Boundary terms in a cluster bound for the spinless t–V model on the chain at n = 1/6

Spinless fermions move on an infinite one-dimensional lattice. The bonds are j–(j+1). Each site has two bonds.

  H = Σ_bonds [−t T_ij + V n_i n_j],

with T_ij = c†_i c_j + h.c. and n_i = c†_i c_i. Here t = 1 and V = 3. There are n = 1/6 fermions per site, and e is the ground-state energy per site.

Take 9 consecutive sites, numbered 1 to 9. Which equalities between the means of equivalent operators raise its lower bound on e most, starting from equal weights?

Bounds are rounded outwards (lower ones down, upper ones up). Gaps and percentages come from the printed numbers.

Averaging a ground state over the lattice's symmetries keeps its energy and gives equivalent terms equal means. So if a cluster operator h has the same total coefficient, for each type of term, as one cell of H − μ Σ n_i, then e − (1/6)μ = ⟨h⟩, which is at least the lowest level λ of h over all sectors of particle number. Each bound has its own best μ, and a cluster's means refer to a mixture of the lowest states of h with the right density. The cluster has the bonds 12 23 34 45 56 67 78 89. Equal weights give
  h = −0.125(T_12 + T_23 + T_34 + T_45 + T_56 + T_67 + T_78 + T_89) + 0.375(n_1 n_2 + n_2 n_3 + n_3 n_4 + n_4 n_5 + n_5 n_6 + n_6 n_7 + n_7 n_8 + n_8 n_9) − μ[(1/9)(n_1 + n_2 + n_3 + n_4 + n_5 + n_6 + n_7 + n_8 + n_9)],
and e ≥ −0.33502 at μ ≈ −1.75. The largest sector has 126 states. Some of the means that should agree are (uncertified)
  T_12 0.208, T_23 0.394, T_34 0.407, T_45 0.337;
  n_1 0.062, n_2 0.176, n_3 0.226, n_4 0.199, n_5 0.173.

Upper bounds come from trial states. Uncorrelated sites, filled at random, have energy 1/12. A Hartree–Fock state with about equal densities on all sites gives e ≤ −0.31096. Matrix-product states of bond dimension 16 and 40 give e ≤ −0.31479 and −0.31481. A gap is the distance from a lower bound to −0.31481, relative to the energy 1/12 + 0.31481 ≈ 0.39814 gained over the uncorrelated sites.

If operators F and G are equivalent in the lattice, a multiple of F − G may be added to h, and the best one forces ⟨F⟩ = ⟨G⟩. Below, operators are averaged over the permutations generated by (1 9)(2 8)(3 7)(4 6). For the five types of operator whose means disagree most, among simple ones on up to three orbitals, imposing just the most violated relation gives
  T_34 − T_12, with mean 0.199: e ≥ −0.33012;
  n_3 − n_1, with mean 0.164: e ≥ −0.32479;
  T_24 − T_13, with mean 0.109: e ≥ −0.33170;
  n_3 T_67 − n_1 T_45, with mean 0.079: e ≥ −0.32815;
  n_3 T_78 − n_1 T_56, with mean 0.077: e ≥ −0.32978.
Each step below makes such trials and keeps the best, reoptimizing all coefficients.
step | F | G | ⟨F⟩, ⟨G⟩ before | both after | lower bound | its rise as a share of the starting gap
1 | n_3 | n_1 | 0.226, 0.062 | 0.140 | −0.32479 | 51%
2 | T_15 | T_37 | 0.201, 0.097 | 0.161 | −0.32261 | 11%
3 | n_2 T_68 | n_3 T_79 | 0.069, 0.038 | 0.051 | −0.32119 | 7.0%
4 | n_5 T_17 | n_4 T_28 | −0.016, −0.025 | −0.020 | −0.32085 | 1.7%
5 | n_4 | n_1 | 0.177, 0.159 | 0.164 | −0.32075 | 0.5%
6 | T_24 | T_46 | 0.299, 0.275 | 0.287 | −0.32062 | 0.6%
7 | T_12 | T_34 | 0.327, 0.315 | 0.322 | −0.32037 | 1.2%
8 | T_17 | T_28 | 0.024, 0.002 | 0.015 | −0.32020 | 0.8%
9 | T_35 | T_13 | 0.291, 0.286 | 0.288 | −0.32019 | 0.05%

Steps 2, 3, 4, 6, 8 and 9 bring in operators that h did not contain. Rounded to three decimals, the final certificate, at μ = −1.691, adds to h
  0.116(n_3 − n_1) + 0.022(T_15 − T_37) + 0.005(n_2 T_68 − n_3 T_79) + 0.004(n_5 T_17 − n_4 T_28) + 0.095(n_4 − n_1) + 0.02(T_24 − T_46) + 0.046(T_12 − T_34) + 0.016(T_17 − T_28) + 0.004(T_35 − T_13).
With 0, 1, 2, … fermions the lowest levels are about 0.000, −0.038, −0.039, −0.013, 0.18, 0.56, 1.35, 2.29, 3.48, 4.69. The proved minimum gives e ≥ −0.03855 − 1.691 × 1/6 ≥ −0.32039. A separate certificate, not shown, has less rounded coefficients, and its own minimum over all particle numbers gives −0.32019.

Optimizing the weights of H's terms imposes 10 relations and gives −0.32018. Whole families add next to nothing to that. The trials were of n_i n_j, T_ij and n_k n_i n_j, alone and in combination.

The gap 0.00537 of the best bound splits among the terms of H by the difference of their uncertified means:
term | coefficient per site | mean in the bound | in the best trial state | part of the gap
T_ij | −1 | 0.32129 | 0.31645 | 0.00484
n_i n_j | 3 | 0.00037 | 0.00054 | 0.00051
These approximate parts add up to 0.00535.

Result: −0.32018 ≤ e ≤ −0.31481, a gap of 1.3%. The lower bound comes from optimizing the weights of H's terms, by a separate certificate that is not shown.